A renormalized lower bound for the XYZ chain

Each site n ∈ ℤ has a spin ½, with Pauli matrices Xₙ, Yₙ, Zₙ, and

H = Σₙ [XₙXₙ₊₁ + 0.5 YₙYₙ₊₁ − 0.25 ZₙZₙ₊₁].

Bound the ground-state energy per site, e, by consistent marginals that a matrix-product tensor compresses.

Bounds are rounded outwards (lower ones down, upper ones up). Gaps come from the printed numbers.

Turning every second spin by π about y makes the summand −XₙXₙ₊₁ + 0.5 YₙYₙ₊₁ + 0.25 ZₙZₙ₊₁, and all below is in that frame. Take the matrix-product state with A(↑) = [[4, −1], [−1, −1]] and A(↓) = [[−4, −1], [−1, 1]]. On the entries 11, 12, 22 of a symmetric M, its transfer map M → ΣAMAᵀ is [[32, 0, 2], [0, −6, 0], [2, 0, 2]], with leading eigenvalue 17 + √229 ≈ 32.13. Contracting with the fixed point [[0.938, 0], [0, 0.062]] (shown rounded) on both sides gives ⟨XₙXₙ₊₁⟩ = 0.9826, ⟨YₙYₙ₊₁⟩ = −0.1276 and ⟨ZₙZₙ₊₁⟩ = 0.1194, so e ≤ −1.0165. Bond dimension χ = 16 gives e ≤ −1.016791. The best product state found has −1.000000, which puts the correlation energy at about 0.016791. Gaps to −1.016791, in brackets below, are fractions of that.

Minimizing the energy over density matrices of a window whose left and right marginals agree gives e ≥ −1.25001 on 2 sites (14×), −1.035 on 3 (108%), −1.035 on 4 (108%), −1.0193 on 5 (15%), −1.0193 on 6 (15%), −1.01722 on 7 (2.6%) and −1.01722 on 8 (2.6%), the last in 13 s.

Beyond six sites, keep only ω = (1⊗W⊗1)ρ(1⊗W⊗1)ᵀ, of side 4χ², where W sends the inner spins to the product of their matrices: ↑↑ → [[17, −3], [−3, 2]], ↑↓ → [[−15, −5], [5, 0]], ↓↑ → [[−15, 5], [−5, 0]], ↓↓ → [[17, 3], [3, 2]], and so on. If R and L multiply in one more spin's matrix on the right and on the left, the next length's ω′ ⪰ 0 has tr_right ω′ = (1⊗R)ω(1⊗R)ᵀ and tr_left ω′ = (L⊗1)ω(L⊗1)ᵀ. The state is also averaged over the rotation by π about z and the rotation by π about x, which the six-site ρ must respect. The true state meets all these conditions whatever the tensor, so each entry below is a lower bound on e. A column ends when it stalls, closes the gap or grows costly.

sites | side of ρ | the tensor above | a χ = 3 tensor with energy −1.016789 | a χ = 4 tensor with energy −1.016790
8 | 256 | −1.01722 (2.6%), 0.2 s | −1.01722 (2.6%), 0.6 s | −1.01722 (2.6%), 3 s
12 | 4096 | −1.01700 (1.2%), 0.5 s | −1.016812 (0.13%), 2 s | −1.016809 (0.11%), 17 s
16 | 65536 | −1.01700 (1.2%), 0.7 s | −1.016799 (0.048%), 3 s | −1.016794 (0.018%), 31 s
24 | 2²⁴ | not run | −1.016798 (0.042%), 6 s | −1.016794 (0.018%), 63 s
32 | 2³² | not run | −1.016798 (0.042%), 9 s | not run

Compression leaves a gap of 0.000003 at best in this table, 143 times smaller than the 0.000429 of eight full sites. A random χ = 2 tensor gives −1.01698 (1.1%) on 12 sites, which beats the tensor above there. Altogether −1.016794 ≤ e ≤ −1.016791. The lower bound comes from the table's entry for 24 sites and χ = 4, and the upper from the state with χ = 16, by separate certificates that are not printed.

uncertified mean, in the turned frame | optimum on 24 sites, χ = 4 | a trial state of large χ
XₙXₙ₊₁ | 0.9806 | 0.9806
YₙYₙ₊₁ | −0.1375 | −0.1375
ZₙZₙ₊₁ | 0.1302 | 0.1301